Classical Heisenberg spins on the triangular lattice, with J₁, J₂, J₃ and J₅

The infinite triangular lattice consists of the integer points (x, y), with metric R² = x² + xy + y². Each site has a classical unit vector S in three dimensions, and H = Σ J Sᵢ·Sⱼ, counting each pair once, with couplings labelled by symmetry class.

class | R² | example | pairs per site
1 | 1 | (0,0) to (1,0) | 3
2 | 3 | (0,0) to (1,1) | 3
3 | 4 | (0,0) to (2,0) | 3
5 | 9 | (0,0) to (3,0) | 3

Bound the ground-state energy per site, E₀, for (J₁, J₂, J₃, J₅) = (4, 3, 2, −1), (10, 9, 7, 9), (−12, 3, 1, −1) and (20, 13, −11, 7).

Decimal bounds are rounded outwards (lower ones down, upper ones up). The field that saturates the spins is rounded up, and gaps come from the printed bounds.

The Luttinger–Tisza method relaxes |S| = 1 on every site to ⟨|S|²⟩ = 1 on average. The energy is then a quadratic form in Fourier modes, so E₀ ≥ min λ(k), where λ is Λ = ½ Σ J e^(ik·r), summed over the separations r. Here k·r = ux + vy.
Λ = J₁(cos u + cos(u−v) + cos v) + J₂(cos(2u−v) + cos(u+v) + cos(u−2v)) + J₃(cos 2u + cos(2u−2v) + cos 2v) + J₅(cos 3u + cos(3u−3v) + cos 3v)

Symmetric points of the zone give:
k₁ = (0°, 0°): 3J₁ + 3J₂ + 3J₃ + 3J₅
k₂ = (180°, 0°): 3J₃ − J₁ − J₂ − J₅
k₃ = (−120°, 120°): (6J₂ + 6J₅ − 3J₁ − 3J₃)/2

For (4, 3, 2, −1), in terms of each class's mean C = ⟨Sᵢ·Sⱼ⟩, the energy per site is E = 12C₁ + 9C₂ + 6C₃ − 3C₅ ≥ −30. A squared sum of the spins a, b, c, … of a cluster is never negative, and averaging it over the cluster's symmetry images constrains these means. Brackets give the classes of its pairs. Elaborate squares can do better than simple ones, but are listed only where they match the best bound from λ.
On the 6-site cluster a (0,0), b (1,0), c (2,0), d (0,1), e (1,1), f (0,2) [ab, ad, bc, bd, be, ce, de, df, ef in class 1; ae, bf, cd in 2; ac, af, cf in 3], ⟨|a + b + c + d + e + f|²⟩ = 6 + 18C₁ + 6C₂ + 6C₃, so L₁ = 1 + 3C₁ + C₂ + C₃ ≥ 0.
On the regular hexagon a (1,0), b (2,0), c (0,1), d (2,1), e (0,2), f (1,2) [ab, ac, bd, ce, df, ef in 1; ad, ae, bc, bf, cf, de in 2; af, be, cd in 3], ⟨|a + b + c + d + e + f|²⟩ = 6 + 12C₁ + 12C₂ + 6C₃, so L₂ = 1 + 2C₁ + 2C₂ + C₃ ≥ 0.
On (0,0), (2,0), (0,2) [all pairs in class 3], ⟨|a + b + c|²⟩ = 3 + 6C₃, so L₃ = 1 + 2C₃ ≥ 0. So E + 69/8 = (3/2)L₁ + (15/4)L₂ + (3/8)L₃ + 3(1 − C₅) ≥ 0.
In floating point, λ = 24, 0, −3 at the symmetric points. A numerical search suggests the line k = (q, 0). Along it, with t = cos q, λ = −8t³ + 14t² + 20t − 2, which is least at t = −1/2. The least found is −15/2, at k = (120°, 0°). A grid of N steps along each reciprocal period misses at most B(2π/N)²/8, where B sums bounds on Λ's second derivatives in those phases. With B = 120, the grids N = 8, 64, 8192 (refined only where needed, in interval arithmetic) have the least λ = −6.3137, −7.4789, −7.5000, and so prove E₀ ≥ −15.6, −7.63, −7.5001.
Coplanar spins at azimuth k·r on the site at r, with k = (120°, 0°), all at polar angle 90° (as whenever none is given), have C = (0, −1/2, 0, 1) and E = −15/2. So −7.5001 ≤ E₀ ≤ −15/2. Relative to the size of the upper bound, the gaps were 300% (bonds), 15% (squares) and 0.0013% (Luttinger–Tisza, all from the grid and rounding). The lower bound used only ⟨|S|²⟩ = 1, so it holds for every mode. The uniform mode has eigenvalue 24, so at magnetization M, E ≥ −7.5001 + 31.5001M², and a field h ≥ 63.01, which adds −hM, saturates the spins.

For (10, 9, 7, 9), E = 30C₁ + 27C₂ + 21C₃ + 27C₅ ≥ −105.
On (0,0), (3,0), (0,3) [all pairs in class 5], ⟨|a + b + c|²⟩ = 3 + 6C₅, so L₄ = 1 + 2C₅ ≥ 0. So E + 249/8 = (3/2)L₁ + (51/4)L₂ + (27/8)L₃ + (27/2)L₄ ≥ 0.
Here λ = 105, −7, 57/2 at the symmetric points. A numerical search suggests the line k = (2q, q). Along it, with t = cos q, λ = 288t⁶ − 376t⁴ + 144t³ + 154t² − 88t − 17, which is least at t = 0.2718. The least found is −28.5861, at k = (148.5°, 74.2°). With B = 584, the grids N = 8, 64, 8192 have the least λ = −17, −28.5434, −28.5861, and so prove E₀ ≥ −62.1, −29.25, −28.5862.
Coplanar spins with k = (148.5°, 74.2°) have C = (−0.10325, −0.15622, −0.41710, −0.46339) and E ≤ −28.5860. So −28.5862 ≤ E₀ ≤ −28.5860. The gaps were 267% (bonds), 8.9% (squares) and 0.00070% (Luttinger–Tisza, all from the grid and rounding).

For (−12, 3, 1, −1), E = −36C₁ + 9C₂ + 3C₃ − 3C₅ ≥ −51.
On (0,0), (1,0), (3,0) [ab in 1; bc in 3; ac in 5], ⟨|b + c − 2a|²⟩ = 6 − 4C₁ + 2C₃ − 4C₅, so L₅ = 3 − 2C₁ + C₃ − 2C₅ ≥ 0.
On (0,0), (1,0), (2,0) [ab, bc in 1; ac in 3], ⟨|2b − a − c|²⟩ = 6 − 8C₁ + 2C₃, so L₆ = 3 − 4C₁ + C₃ ≥ 0.
On the rhombus a (0,0), b (1,0), c (0,1), d (1,1) [ab, ac, bc, bd, cd in 1; ad in 2], ⟨|b + c − a − d|²⟩ = 4 − 6C₁ + 2C₂, so L₇ = 2 − 3C₁ + C₂ ≥ 0. So E + 27 = (3/2)L₅ + (3/2)L₆ + 9L₇ ≥ 0.
Here λ = −27, 13, 45/2 at the symmetric points. The least found is −27, at k₁.
Collinear spins with k = (0°, 0°) have C = (1, 1, 1, 1) and E = −27. So E₀ = −27. The gaps were 89% (bonds) and 0 (squares).

For (20, 13, −11, 7), E = 60C₁ + 39C₂ − 33C₃ + 21C₅ ≥ −153.
On the rectangle a (0,−1), b (−1,0), c (1,0), d (0,1) [ab, cd in 1; ac, bd in 2; ad, bc in 3], ⟨|a + b − c − d|²⟩ = 4 + 4C₁ − 4C₂ − 4C₃, so L₈ = 1 + C₁ − C₂ − C₃ ≥ 0.
On the centred triangle a (0,0), b (3,0), c (1,1), d (0,3) [ac, bc, cd in 2; ab, ad, bd in 5], ⟨|a + b + c + d|²⟩ = 4 + 6C₂ + 6C₅, so L₉ = 2 + 3C₂ + 3C₅ ≥ 0.
On the centred triangle a (1,−1), b (−1,0), c (0,0), d (0,1) [ac, bc, cd in 1; ab, ad, bd in 2], ⟨|a + b + c + d|²⟩ = 4 + 6C₁ + 6C₂, so L₁₀ = 2 + 3C₁ + 3C₂ ≥ 0. So E + 73 = 21L₈ + 7L₉ + 13L₁₀ + 12(1 − C₃) ≥ 0.
Here λ = 87, −73, 93/2 at the symmetric points. The least found is −73, at k₂.
Collinear spins with k = (180°, 0°) have C = (−1/3, −1/3, 1, −1/3) and E = −73. So E₀ = −73. The gaps were 110% (bonds) and 0 (squares).